Certified correlations of a spin-(1, ½) Heisenberg strip with two sites, one triangle and one square per cell

Each cell n ∈ ℤ has spins aₙ and bₙ of lengths 1 and ½ (ħ = 1), and

H = Σₙ [aₙ·bₙ + aₙ·aₙ₊₁ + 0.25 (aₙ·bₙ₊₁ + bₙ·aₙ₊₂)].

Bound the mean of O = aₙ·aₙ₊₁, averaged over n, in every ground state, and then other correlations.

Bounds, including those on probabilities, are rounded outwards (lower ones down, upper ones up). Widths and probabilities come from the printed bounds.

The spectrum of O runs from −2 to 1. A matrix-product state of bond dimension χ = 48 has energy at most U = −2.0154 per cell. A ground state of H is a trial state for H + tΣₙO, so if that operator's energy is at least L(t), then t⟨O⟩ ≥ L(t) − U.

For t = 2, that operator is the sum of the translates of

K = a₂·b₂ + 1.5 a₁·a₂ + 1.5 a₂·a₃ + 0.25 a₁·b₂ + 0.25 b₁·a₃.

The lowest sectors of K begin at −4.419 for total spin 0, −4.989 for 1 and −4.705 for 2. So ⟨O⟩ ≥ (−4.989 + 2.0154)/2 ≥ −1.487.

For t = −0.5, take

K = 0.55 a₁·b₁ + 0.45 a₂·b₂ + 0.3 a₁·a₂ + 0.2 a₂·a₃ + 0.25 a₁·b₂ + 0.25 b₁·a₃.

The lowest sectors of K begin at −1.352 for total spin 0, −1.5464 for 1 and −0.959 for 2. So ⟨O⟩ ≤ (−1.547 + 2.0154)/(−0.5) ≤ −0.936.

Averaged over translations, any state's density matrix on the consecutive sites b₁, a₂, b₂, a₃, b₃, a₄, b₄, a₅, b₅ (written b₁…b₅) has equal marginals on its first and last seven spins. Minimizing the energy over all such matrices, at round values of t picked with hindsight from the optimization below, gives:

t | L(t) | ⟨O⟩
−1 | −1.119 | ≤ −0.896
−0.5 | −1.488 | ≤ −1.054
−0.2 | −1.8307 | ≤ −0.923
0.5 | −2.709 | ≥ −1.388
1 | −3.379 | ≥ −1.364
2 | −4.776 | ≥ −1.381

With t optimized for each side, and shown rounded, the interval closes as follows. Each row rests on separate certificates, which are not printed. Widths are fractions of the operator's spectral range.

best cluster tried of each length, by L(0) | L(0) | best t (lower, upper) | ⟨O⟩ | width | time
a₁…a₃ | −2.181 | 7.1, −0.837 | −1.463 to −1.018 | 15% | 0.09 s
b₁…a₄ | −2.114 | 1.66, −0.80 | −1.405 to −1.026 | 13% | 0.09 s
b₁…b₄ | −2.107 | 1.59, −0.759 | −1.403 to −1.036 | 12% | 0.2 s
a₁…b₄ | −2.107 | 1.59, −0.759 | −1.403 to −1.036 | 12% | 0.4 s
b₁…b₅ | −2.073 | 0.995, −0.61 | −1.363 to −1.059 | 10% | 3 s

Without any U, b₁…b₅ allows −1.501 to 1; with U = −1.49999 (χ = 1), −1.501 to −0.475; with U = −1.913 (χ = 2), −1.431 to −0.926; with U = −1.981 (χ = 4), −1.393 to −1.009; with U = −2.0087 (χ = 8), −1.370 to −1.049.

The same method bounds other means. The last two columns, from the density matrix that gives L(0) and from the trial state, are uncertified.

operator | spectral range | proved on b₁…b₅ | width | at L(0) | trial state
aₙ·bₙ | 1.5 | −0.957 to −0.645 | 21% | −0.841 | −0.815
aₙ·aₙ₊₁ | 3 | −1.363 to −1.059 | 10% | −1.230 | −1.194
aₙ·bₙ₊₁ | 1.5 | 0.344 to 0.498 | 10% | 0.459 | 0.421
bₙ·aₙ₊₂ | 1.5 | −0.655 to −0.272 | 26% | −0.465 | −0.449
bₙ·aₙ₊₁ | 1.5 | 0.350 to 0.499 | 9.9% | 0.460 | 0.455
bₙ·bₙ₊₁ | 1 | −0.378 to −0.114 | 26% | −0.268 | −0.234
aₙ·aₙ₊₂ | 3 | 0.602 to 0.992 | 13% | 0.879 | 0.731
bₙ·bₙ₊₂ | 1 | 0.088 to 0.247 | 16% | 0.200 | 0.182
aₙ·bₙ₊₂ | 1.5 | −0.616 to −0.201 | 28% | −0.461 | −0.339

These averages over n have consequences. The spins aₙ and bₙ are entangled for at least some n, as −0.645 < −0.5, the limit for separable states. The spins aₙ and aₙ₊₁ are entangled for at least some n, as −1.059 < −1. The term 0.25 aₙ·bₙ₊₁ has a positive mean energy, at least 0.086. The spins bₙ and aₙ₊₂ add up to ½ with mean probability 51.4 to 77.0%.